Choosing operators to bound an ionization energy: one C–O σ bond and one lone pair of dimethoxymethane

Dimethoxymethane (C₃H₈O₂, SMILES COCOC, with its heavy atoms numbered from the left). Bond lengths in Å: O4–C5 1.42. We keep 4 electrons in 3 localized RHF/6-31G orbitals, and freeze the other 38. Filled in the mean field: 1 = σ(O4–C5), 2 = p(O4). Empty: 3 = σ*(O4–C5).

Let a_p and b_p remove an up and a down electron from orbital p, and E_pq = a_p†a_q + b_p†b_q. Then H = Σ h_pq E_pq + ½ Σ (pq|rs) (E_pq E_rs − δ_qr E_ps) is defined by these rounded integrals, with h_pq = h_qp and (pq|rs) = (qp|rs) = (rs|pq). Any others are set to zero. That can drop small repulsion integrals, apart from their mean field, which we add to h. With that and the rounding, this H is only a model of the active space. Energies are in millihartree.
h11 = −2948, h22 = −2471, h33 = −1703, h12 = 2, h13 = −424
(11|11) = 802, (11|22) = 630, (11|33) = 682, (22|22) = 754, (22|33) = 538, (33|33) = 656
(12|12) = 55, (13|13) = 179, (23|23) = 24
(11|13) = 105, (22|13) = 174, (33|13) = 30
(12|23) = 30

Let E₁ be the lowest energy of this finite-basis H for 4 electrons with total spin 0 (sector 1), and E₂ that for 3 electrons with total spin 1/2 (sector 2), in the same orbitals. To bound E₂ − E₁ we need both energies from both sides. ⟨H⟩ is linear in the moments γ_pq = ⟨E_pq⟩ and Γ(pq|rs) = ⟨E_pq E_rs⟩ − δ_qr γ_ps, the spin-free one- and two-electron reduced density matrices (RDMs). As H is real, we can take the state to be real, with γ_pq = γ_qp and Γ(pq|rs) = Γ(rs|pq) = Γ(qp|sr). Minimizing ⟨H⟩ over all values of the moments that meet a chosen set of necessary conditions is a semidefinite program, and gives a lower bound (the variational 2-RDM method, or bootstrap).

Our operators are the excitations E_pq, the triplet excitations M_pq = √6 b_p†a_q, the singlet pairs S_pq = b_q a_p + b_p a_q, the triplet pairs T_pq = √6 a_q a_p, the hole pairs S† and T†, and c_p = √2 a_p and c†. The square roots only clear fractions. Averaging a state over all directions of its spin leaves γ and Γ unchanged, so we always do so, for trial states too. Then γ and Γ determine the averages of our operators' products. Normal ordering gives
⟨E_pq†E_rs⟩ = δ_pr γ_qs + Γ(qp|rs)
⟨M_pq†M_rs⟩ = 3δ_pr γ_qs − Γ(qp|rs) − 2Γ(qs|rp)
⟨S_pq†S_rs⟩ = Γ(pr|qs) + Γ(ps|qr)
⟨T_pq†T_rs⟩ = Γ(pr|qs) − Γ(ps|qr)
For holes, add 2δ_pq w_rs + 2δ_rs w_pq − δ_ps w_rq − δ_rq w_ps to each Γ(pq|rs), where w = δ − γ.

The N-representability conditions that we impose are:
- Sum rules, two for the number of electrons and one for the total spin: in sector 1, Σ γ_pp = 4, Σ_r Γ(pq|rr) = 3γ_pq and Σ_r Γ(pr|rq) = 0, and in sector 2, Σ γ_pp = 3, Σ_r Γ(pq|rr) = 2γ_pq and Σ Γ(pq|qp) = 0.
- Box bounds: 0 ≤ γ_pp ≤ 2, 0 ≤ Γ(pp|qq) ≤ 4, and any other γ is within ±1 and Γ within ±2.
- ⟨A†A⟩ ≥ 0 for each single operator A above.
- The square O†O has ⟨O†O⟩ ≥ 0 for every real combination O of the operators in a chosen basis, so that their moment matrix ⟨A†B⟩ is positive semidefinite. It has a block for each type of operator, and the constant 1 counts as type E. Complete blocks give the P (S, T), Q (S†, T†) and G (E, M) conditions. With only two holes, as in sector 1, Q alone would already be exact.

This H is small enough to diagonalize, so we do that first. To make a trial state for each sector, we take the main kets of its exact lowest state, and optimize and round their amplitudes. Each trial state, which we don't normalize, gives an upper bound. In its kets, pq creates the singlet pair a_p†b_q† + a_q†b_p†, pp creates a_p†b_p†, and a lone p creates a_p†.
ψ₁ = 500|11 22⟩ − 44|22 33⟩ − 7|11 33⟩ − 3|13 22⟩
Its energy is U₁ ≈ −6887.920, and its correlation energy, counted from its first ket, is 15.9. The orbitals hold 1.98, 2.00 and 0.02 electrons.

ψ₂ = 100|11 2⟩ + 10|13 2⟩ − 6|33 2⟩ − 3|12 3⟩
Its energy is U₂ ≈ −6407.993, and its correlation energy, counted from the determinant of its most occupied natural orbitals, is 11.7. The orbitals hold 1.97, 1.00 and 0.03 electrons. We also solve each sector with complete blocks beforehand, and use those bounds and the exact energies to decide when to stop.

Each sector's gap is its U minus its lower bound, a gain is a rise of that bound, and the window on E₂ − E₁ is the sum of the two gaps. We use one basis for both sectors. We start with an empty basis. The bounds are then −8208 and −8124.

At each step we look for single operators or groups of up to three that would rule out either sector's minimizer, and shortlist them by cheap estimates that use the trial states. We try each candidate by solving both sectors again, and keep the one that narrows the window most per operator. Those that we show or work through are picked afterwards: the winner, the best for each sector alone, and a sample that favours the better ones. We give each with the lowest eigenvalue that its block would have at each sector's minimizer. It can gain only where that is negative. Choices are made before rounding, and ties or very near ties are broken arbitrarily. Gains, losses and computed bounds follow from the rounded gaps, so a very small gain or loss shows as zero. Moments, matrix entries, weights and other diagnostics are each rounded from unrounded values, so they can disagree in the last digits, or show as zero when small. Numbers are computed in floating point unless they are called proved. Proved bounds are rounded outwards, and their differences come from the printed numbers. By the minimizer we mean the optimal moments, taken near their analytic centre if they aren't unique.

The dual solution is a certificate: it writes ⟨H⟩ as the bound plus nonnegative terms, such as weighted squares. A term's slack is its value in ψ, so the slacks add up to the gap and show where the bound, or ψ, falls short. In a tight certificate, an operator's square can therefore have a large weight only if the operator nearly annihilates ψ. A certificate's split into squares isn't unique, so squares that we quote in different places can come from different splits.

Step 1. The gaps are 1320 and 1716. We try 13 candidates, and show 8.
The minimizer in sector 2 has Γ(13|33) = 2 (−0.01 in ψ₂; coefficient 60 in ⟨H⟩, counting every term with this moment), Γ(13|13) = −2 (−0.12 in ψ₂; coefficient 179 in ⟨H⟩), Γ(11|13) = 2 (0.22 in ψ₂; coefficient 210 in ⟨H⟩), Γ(11|11) = 2, Γ(11|33) = 0, Γ(13|31) = 0 and Γ(33|33) = 0. For O = S13 − S33 − 0.7 S11,
⟨O†O⟩ = [Γ(11|33) + Γ(13|31)] + 2Γ(33|33) + 0.98Γ(11|11) − 4Γ(13|33) − 2.8Γ(11|13) + 2.8Γ(13|13) = 0.00 + 0.00 + 1.96 − 8.00 − 5.60 − 5.60 = −17.24, against 1.1 in ψ₂.
add | eigenvalue in sector 1 | in sector 2 | gain in sector 1 | in sector 2
E12, E21, E23 | −4.0 | −3.1 | 624 | 285
E13, E31, E33 | −3.5 | −4.1 | 630 | 1019
E31, E33 | −1.2 | −2.2 | 268 | 666
M11, M13, M33 | −6.0 | −6.7 | 694 | 714
M13, M22, M33 | −8.5 | −7.9 | 694 | 694
M13, M33 | −6.0 | −6.0 | 300 | 576
S11, S13, S33 | −5.0 | −6.9 | 882 | 1181
S12†, S23† | −4.0 | −4.5 | 394 | 368
We keep S11, S13 and S33. To see why S13 and S11 go together, note that S13|13 2⟩ = S11|11 2⟩ and S13|12 3⟩ = −0.5 S11|11 2⟩. In ψ₂, |13 2⟩, |12 3⟩ and |11 2⟩ have amplitudes 10, −3 and 100, so they cancel in S13 − 0.12 S11. Its square averages to 0.00010 in ψ₂, against 0.051 for S13 alone. The new certificate in sector 2 has S11 in the square of S33 − 0.77 S13 + 0.16 S11, with weight 278, and its cross terms with S11 supply all of the coefficient 179 of Γ(13|13) in ⟨H⟩.

Step 2. The gaps are 438 and 535. We try 9 candidates, and show 4.
Sector 2. Terms with most slack, taking at most one from each block: 152(1 − γ13) has 120; 60(2 + Γ(12|32)) has 120; 60(2 + Γ(12|23)) has 111.
The minimizer in sector 1 has Γ(12|12) = −2 (0.00 in ψ₁; coefficient 55 in ⟨H⟩) and Γ(12|32) = −2 (0.00 in ψ₁; coefficient 60 in ⟨H⟩). For A = M12, B = M21 and C = M23,
⟨A†A⟩ = 3γ22 − 2Γ(11|22) − Γ(12|21) = 0
⟨A†B⟩ = −3Γ(12|12) = 6, ⟨B†B⟩ = 3γ11 − 2Γ(11|22) − Γ(12|21) = 0.14
⟨A†C⟩ = −3Γ(12|32) = 6, ⟨B†C⟩ = 3γ13 − Γ(12|23) − 2Γ(13|22) = 2.36, ⟨C†C⟩ = 3γ33 − 2Γ(22|33) − Γ(23|32) = 0.14
So O = A − 0.6B − 0.6C has ⟨O†O⟩ = −13, against 0.1 in ψ₁.
add | eigenvalue 1 | eigenvalue 2 | gain 1 | gain 2
E12, E21, E23 | −3.2 | −3.1 | 362 | 278
M12, M21, M23 | −7.3 | −7.3 | 361 | 262
S12 | −0.046 | −0.047 | 0 | 0
S22 | −4.8 | −6.5 | 164 | 268
We keep S22, which takes a singlet pair from p(O4).

Step 3. The gaps are 274.4 and 266.7. We try 9 candidates, and show 8.
Sector 1. Terms with most slack: 65(2 + Γ(13|22)) has 129; the square of S11 + 0.96 S33 + 0.81 S22 − 0.47 S13 with weight 20 has 117.
The minimizer in sector 2 has γ13 = 1 (0.21 in ψ₂; coefficient −848 in ⟨H⟩), γ11 = 1.97, γ33 = 0.02, Γ(11|11) = 1.94, Γ(11|13) = 0.17, Γ(11|33) = 0.02 and Γ(13|31) = 0.01. For O = S11† + S13†,
⟨O†O⟩ = [4 − 4γ11 + 2Γ(11|11)] + [2 − γ11 − γ33 + Γ(11|33) + Γ(13|31)] + 2[2Γ(11|13) − 2γ13] = 0.00 + 0.04 − 3.32 = −3.28, against 0.12 in ψ₂.
add | eigenvalue 1 | eigenvalue 2 | gain 1 | gain 2
E21, E23 | −0.74 | −0.61 | 145.4 | 49.9
M11, M13 | −2.5 | −2.4 | 156.0 | 116.4
M12, M21 | −5.9 | −0.11 | 108.1 | 4.4
M13, M22 | −2.4 | −1.1 | 152.7 | 54.8
M21, M23 | −2.2 | −0.43 | 145.4 | 39.2
S23 | −0.10 | −0.66 | 0.0 | 0.0
S11†, S13† | −1.7 | −1.6 | 156.0 | 119.4
S12†, S23† | −1.6 | −0.76 | 152.7 | 62.4
We keep S11† and S13†. Since S11† puts an electron into the nearly full σ(O4–C5), it nearly annihilates ψ₁, and its square averages to only 0.031 there. The new certificate in sector 1 has S11† in the square of S13† − 0.93 S11†, with weight 53.

Step 4. The gaps are 118.4 and 147.3. We try 14 candidates, and show 5.
Sector 1. Slack in each block or other part of the certificate, leaving out any that rounds to zero: box bounds 5, single operators 4, S 108, S† 1.
Sector 1. Terms with most slack: the square of S11 + S22 + 0.84 S13 + 0.67 S33 with weight 14 has 105.
Sector 2. Terms with most slack: 60(2 + Γ(12|23)) has 111.
Sector 2. The off-diagonal moments that lower the minimizer's energy most, relative to ψ₂, are Γ(12|23) = −2 (−0.15 in ψ₂; coefficient 60 in ⟨H⟩), γ13 = 0.25 (0.21 in ψ₂; coefficient −848 in ⟨H⟩), Γ(13|13) = −0.28 (−0.12 in ψ₂; coefficient 179 in ⟨H⟩) and Γ(12|12) = −0.27 (0.00 in ψ₂; coefficient 55 in ⟨H⟩).
The minimizer in sector 2 has Γ(12|23) = −2 (−0.15 in ψ₂; coefficient 60 in ⟨H⟩), γ22 = 1.01, γ33 = 0.04, Γ(11|33) = 0.03, Γ(13|22) = 0.29, Γ(13|31) = 0.03 and Γ(22|22) = 0.04. For O = M13 − 0.7 M22,
⟨O†O⟩ = [3γ33 − 2Γ(11|33) − Γ(13|31)] + 0.49[3γ22 − 3Γ(22|22)] + 1.4[2Γ(12|23) + Γ(13|22)] = 0.03 + 1.43 − 5.19 = −3.73, against 1.4 in ψ₂.
add | eigenvalue 1 | eigenvalue 2 | gain 1 | gain 2
M12, M21 | −5.9 | −0.12 | 85.9 | 4.0
M13, M22 | −0.044 | −2.5 | 1.9 | 99.7
S22† | −4.0 | −0.53 | 94.8 | 13.4
S23† | −0.90 | −0.045 | 0.0 | 0.0
T12, T23 | −0.031 | −1.2 | 2.1 | 120.0
We keep S22†, which puts a singlet pair into p(O4). Since S22† puts an electron into the nearly full p(O4), it nearly annihilates ψ₁, and its square averages to only 0.0008 there. The new certificate in sector 1 has S22† in the square of S13† + 0.77 S11† + 0.09 S22†, with weight 182, and its cross terms with S22† supply 51 of the coefficient 55 of Γ(12|12) in ⟨H⟩.

Step 5. The gaps are 23.61 and 133.9. We try 13 candidates, and show 8.
Sector 1. Terms with most slack: the square of S33 + 0.32 S13 + 0.24 S11 + … with weight 131 has 12; the square of S11† − 0.33 S13† + 0.05 S22† with weight 228 has 7; 4.0(1 + γ12) has 4.0.
The minimizer in sector 2 has Γ(12|23) = −2 (−0.15 in ψ₂; coefficient 60 in ⟨H⟩), Γ(11|22) = 1.97, Γ(12|21) = −1, Γ(13|22) = 0.28, Γ(22|33) = 0.02 and Γ(23|32) = −0.02. For O = T23 + 0.5 T12,
⟨O†O⟩ = [Γ(22|33) − Γ(23|32)] + 0.25[Γ(11|22) − Γ(12|21)] + [Γ(12|23) − Γ(13|22)] = 0.04 + 0.74 − 2.28 = −1.50, against 0.43 in ψ₂.
add | eigenvalue 1 | eigenvalue 2 | gain 1 | gain 2
1, E12 | −0.62 | −0.62 | 3.91 | 3.9
E12, E32 | −0.026 | −1.6 | 3.90 | 116.4
E21, E23 | 0.023 | −1.3 | 0.00 | 94.1
S12 | −0.13 | −1.1 | 0.00 | 0.0
S23 | −0.10 | −0.66 | 0.00 | 0.0
S23† | −0.90 | −0.054 | 0.00 | 0.0
S33† | −0.26 | −0.12 | 19.59 | 11.2
T12, T23 | −0.12 | −1.2 | 7.59 | 118.2
We keep T12 and T23. Note that T23|13 2⟩ = −T12|11 2⟩ and T23|12 3⟩ = T12|11 2⟩. In ψ₂, |13 2⟩, |12 3⟩ and |11 2⟩ have amplitudes 10, −3 and 100, so they cancel in T23 + 0.13 T12. Its square averages to 0.016 in ψ₂, against 0.060 for T23 alone. The new certificate in sector 2 has T12 in the square of T23 + 0.12 T12, with weight 259, and its cross terms with T12 supply all of the coefficient 60 of Γ(12|23) in ⟨H⟩.

Step 6. The gaps are 16.02 and 15.68. We try 12 candidates, and show 5.
The minimizer in sector 1 has Γ(13|13) = −0.31 (−0.17 in ψ₁; coefficient 179 in ⟨H⟩), γ11 = 1.989, γ33 = 0.05, Γ(11|11) = 1.988 and Γ(33|33) = 0.05. For O = S11† + 0.2 S33†,
⟨O†O⟩ = [4 − 4γ11 + 2Γ(11|11)] + 0.04[4 − 4γ33 + 2Γ(33|33)] + 0.8Γ(13|13) = 0.020 + 0.156 − 0.248 = −0.072, against 0.050 in ψ₁.
add | eigenvalue 1 | eigenvalue 2 | gain 1 | gain 2
1, E12 | −0.61 | −0.61 | 3.46 | 3.57
1, E21 | −0.59 | −0.017 | 3.18 | 0.07
M13, M23 | −1.6 | −1.3 | 0.00 | 0.00
S12† | −0.77 | −0.94 | 0.00 | 0.00
S33† | −0.12 | −0.11 | 12.00 | 2.85
We keep S33†, which puts a singlet pair into σ*(O4–C5). Note that S11†|22 33⟩ = S33†|11 22⟩. These kets have amplitudes −44 and 500 in ψ₁, so they cancel in S11† + 0.088 S33†. Its square averages to 0 in ψ₁, against 0.031 for S11† alone. The new certificate in sector 1 has S33† in the square of S11† − 0.39 S13† + 0.09 S33† + 0.08 S22†, with weight 183, and its cross terms with S33† supply 66 of the coefficient 179 of Γ(13|13) in ⟨H⟩.

Step 7. The gaps are 4.02 and 12.83. We try 11 candidates, and show 7.
Sector 2. Terms with most slack: 4.0(1 + γ12) has 4.0; the square of T23 + 0.14 T12 with weight 217 has 3.5.
The minimizer in sector 1 has Γ(11|12) = −0.72 (0.00 in ψ₁; coefficient 0 in ⟨H⟩). For A = M11 and B = M21,
⟨A†A⟩ = 3γ11 − 3Γ(11|11) = 0.00
⟨A†B⟩ = −3Γ(11|12) = 2.17, ⟨B†B⟩ = 3γ11 − 2Γ(11|22) − Γ(12|21) = 0.00
So O = A − B has ⟨O†O⟩ = −4.3, against less than 0.01 in ψ₁.
add | eigenvalue 1 | eigenvalue 2 | gain 1 | gain 2
1, E12 | −0.61 | −0.61 | 3.50 | 3.60
1, E21 | −0.62 | −0.014 | 3.91 | 0.05
M11, M21 | −2.2 | −1.0 | 0.00 | 0.00
M13, M23 | −1.6 | −1.3 | 0.00 | 0.00
S12 | −0.022 | −1.1 | 0.00 | 0.00
T13 | −3.0 | −0.66 | 3.99 | 0.00
c1†, c2† | −1.0 | −0.59 | 3.99 | 3.23
We keep T13, which takes a triplet pair from σ(O4–C5) and σ*(O4–C5).

Step 8. The gaps are 0.030 and 12.83. We try 12 candidates, and show 7.
Sector 2. Slack by part: box bounds 4.0, single operators 3.0, S 1.7, S† 0.4, T 3.7.
The minimizer in sector 2 has γ12 = −1 (0.00 in ψ₂; coefficient 4 in ⟨H⟩). For A = T13† and B = T23†,
⟨A†A⟩ = 6 − 3γ11 − 3γ33 + Γ(11|33) − Γ(13|31) = 0
⟨A†B⟩ = −3γ12 + Γ(12|33) − Γ(13|32) = 3, ⟨B†B⟩ = 6 − 3γ22 − 3γ33 + Γ(22|33) − Γ(23|32) = 2.95
So O = A − 0.6B has ⟨O†O⟩ = −2.5, against 1.1 in ψ₂.
add | eigenvalue 1 | eigenvalue 2 | gain 1 | gain 2
1, E12 | 0.015 | −0.61 | 0.000 | 3.60
M13, M33 | −0.000019 | −0.026 | 0.004 | 1.74
S12 | 0 | −1.3 | 0.000 | 0.00
S23 | −0.00024 | −0.87 | 0.000 | 0.00
S12† | −0.0030 | −0.61 | 0.000 | 0.00
S23† | −0.0017 | −0.015 | 0.000 | 0.00
T13†, T23† | 0 | −1.9 | 0.000 | 3.99
We keep T13† and T23†. The new certificate in sector 2 has T23† in the square of T13† − 0.004 T23†, with weight 156, and its cross terms with T23† supply all of the coefficient 4 of γ12 in ⟨H⟩.

Step 9. The gaps are 0.030 and 8.84. We try 12 candidates, and show 8.
Sector 1. Slack by part: S 0.018, S† 0.002, T 0.010.
Sector 2. Terms with most slack: the square of T23 + 0.14 T12 + … with weight 217 has 3.5; the square of S23 with weight 211 has 1.7; the square of S33 − 0.33 S13 + 0.14 S11 + … with weight 278 has 1.7.
The minimizer in sector 2 has Γ(12|23) = −0.20 (−0.15 in ψ₂; coefficient 60 in ⟨H⟩) and Γ(12|21) = −0.990 (−0.972 in ψ₂; coefficient 55 in ⟨H⟩). For A = S12† and B = S23†,
⟨A†A⟩ = 2 − γ11 − γ22 + Γ(11|22) + Γ(12|21) = 0
⟨A†B⟩ = −γ13 + Γ(12|23) + Γ(13|22) = −0.20, ⟨B†B⟩ = 2 − γ22 − γ33 + Γ(22|33) + Γ(23|32) = 0.96
So O = A + 0.2B has ⟨O†O⟩ = −0.042, against 0.0069 in ψ₂.
add | eigenvalue 1 | eigenvalue 2 | gain 1 | gain 2
M11, M13 | 0 | −0.028 | 0.000 | 1.73
M13, M31 | 0 | −0.026 | 0.000 | 1.74
M13, M33 | −0.000019 | −0.026 | 0.004 | 1.74
S23 | −0.00024 | −0.0035 | 0.000 | 0.00
S12† | −0.0030 | −0.0023 | 0.000 | 0.00
S12†, S23† | −0.0033 | −0.042 | 0.027 | 5.77
S23† | −0.0017 | 0 | 0.000 | 0.00
T12† | 0 | −0.000027 | 0.000 | 0.00
We keep S12† and S23†. Note that S12†|13 2⟩ = −S23†|11 2⟩ and S12†|12 3⟩ = 2 S23†|11 2⟩. In ψ₂, |13 2⟩, |12 3⟩ and |11 2⟩ have amplitudes 10, −3 and 100, so they cancel in S12† + 0.16 S23†. Its square averages to 0.0049 in ψ₂, against 0.028 for S12† alone. The new certificate in sector 2 has S23† in the square of S12† + 0.15 S23†, with weight 199, and its cross terms with S23† supply all of the coefficient 60 of Γ(12|23) in ⟨H⟩.

Step 10. The gaps are 0.003 and 3.07. We try 7 candidates, and show 5.
Sector 1. Slack by part: S† 0.003.
Sector 2. Terms with most slack: the square of S23 with weight 163 has 1.3; the square of S12† + 0.15 S23† with weight 199 has 1.0.
The minimizer in sector 2 has Γ(22|23) = 0.043 (0.00 in ψ₂; coefficient 0 in ⟨H⟩), Γ(22|22) = 0.01, Γ(22|33) = 0.03 and Γ(23|32) = −0.03. For O = S23 − 0.9 S22,
⟨O†O⟩ = [Γ(22|33) + Γ(23|32)] + 1.62Γ(22|22) − 3.6Γ(22|23) = 0.000 + 0.016 − 0.155 = −0.139, against 0.008 in ψ₂.
add | eigenvalue 1 | eigenvalue 2 | gain 1 | gain 2
E11, E22, E23 | 0.0004 | −0.058 | 0.000 | 0.00
M13, M31 | 0 | −0.0085 | 0.000 | 0.30
M13, M33 | 0 | −0.0085 | 0.000 | 0.30
S23 | 0 | −0.091 | 0.000 | 0.00
T12† | 0 | −0.12 | 0.000 | 0.00
We keep M13 and M31. Note that M13|33 2⟩ = −M31|11 2⟩. These kets have amplitudes −6 and 100 in ψ₂, so they cancel in M13 − 0.06 M31. Its square averages to 0.0026 in ψ₂, against 0.024 for M13 alone. The new certificate in sector 2 has M31 in the square of M13 − 0.07 M31, with weight 65.

Step 11. The gaps are 0.003 and 2.772. We try 11 candidates, and show 6.
Sector 1. Terms with most slack: the square of S13† − 0.9 S11† + 0.23 S12† − 0.15 S22† + … with weight 273 has 0.003.
Sector 2. Slack by part: single operators 1.02, M 0.18, S 0.02, S† 0.97, T 0.17, T† 0.41.
The minimizer in sector 2 has γ23 = 0.05 (0.00 in ψ₂; coefficient 0 in ⟨H⟩) and Γ(22|23) = 0.05 (0.00 in ψ₂; coefficient 0 in ⟨H⟩). For A = E23, B = E22 and C = E11,
⟨A†A⟩ = γ33 + Γ(23|32) = 0
⟨A†B⟩ = γ23 + Γ(22|23) = 0.10, ⟨B†B⟩ = γ22 + Γ(22|22) = 1.00
⟨A†C⟩ = Γ(11|23) = 0.03, ⟨B†C⟩ = Γ(11|22) = 1.97, ⟨C†C⟩ = γ11 + Γ(11|11) = 3.91
So O = A − 0.8B + 0.4C has ⟨O†O⟩ = −0.13, against 0.015 in ψ₂.
add | eigenvalue 1 | eigenvalue 2 | gain 1 | gain 2
E11, E22, E23 | 0.0004 | −0.070 | 0.000 | 0.000
E21, E23 | 0.0004 | −0.00075 | 0.000 | 0.096
M11, M23, M33 | 0 | −0.068 | 0.000 | 0.000
M12 | 0 | −0.057 | 0.000 | 0.000
M22 | 0 | −0.0069 | 0.000 | 2.159
T12† | 0 | −0.13 | 0.000 | 0.000
We keep M22, which flips the spin in p(O4). The new certificate in sector 2 has M22 in the square of M13 − 0.06 M31 − 0.04 M22, with weight 351, and its cross terms with M22 supply 49 of the coefficient 60 of Γ(12|23) in ⟨H⟩.

With 18 operators added, the gaps are 0.003 and 0.613. We stop here, because little is left to gain in this way. Complete blocks would leave 0.003 and 0.504.

The sum-of-squares certificate for the conditions that we chose, rounded to rational numbers and verified in exact arithmetic, proves E₁ ≥ −6887.924. These are some of its main squares:
weight | operator | slack
820 | S12† + 0.11 S23† + … | 0.0001
583 | S13† + 0.07 S11† + 0.03 S22† + … | 0.001
511 | S11† + 0.09 S33† + … | 0.001

The sum-of-squares certificate for the conditions that we chose, rounded to rational numbers and verified in exact arithmetic, proves E₂ ≥ −6408.606. These are some of its main squares:
weight | operator | slack
513 | S13 − 0.15 S33 − 0.12 S11 − 0.03 S22 | 0.002
351 | M13 − 0.06 M31 − 0.04 M22 | 0.12
116 | S13† + 0.32 S11† + 0.25 S22† + 0.13 S33† | 0.001
32 | S12† + 0.17 S23† | 0.16

With the trial states, we have proved −6887.924 ≤ E₁ ≤ −6887.920 and −6408.606 ≤ E₂ ≤ −6407.992, and so 479.314 ≤ E₂ − E₁ ≤ 479.932. In particular, sector 1 is the lower. This holds for this rounded H, and is not a bound for the real molecule. Our earlier diagonalization gave E₂ − E₁ ≈ 479.889.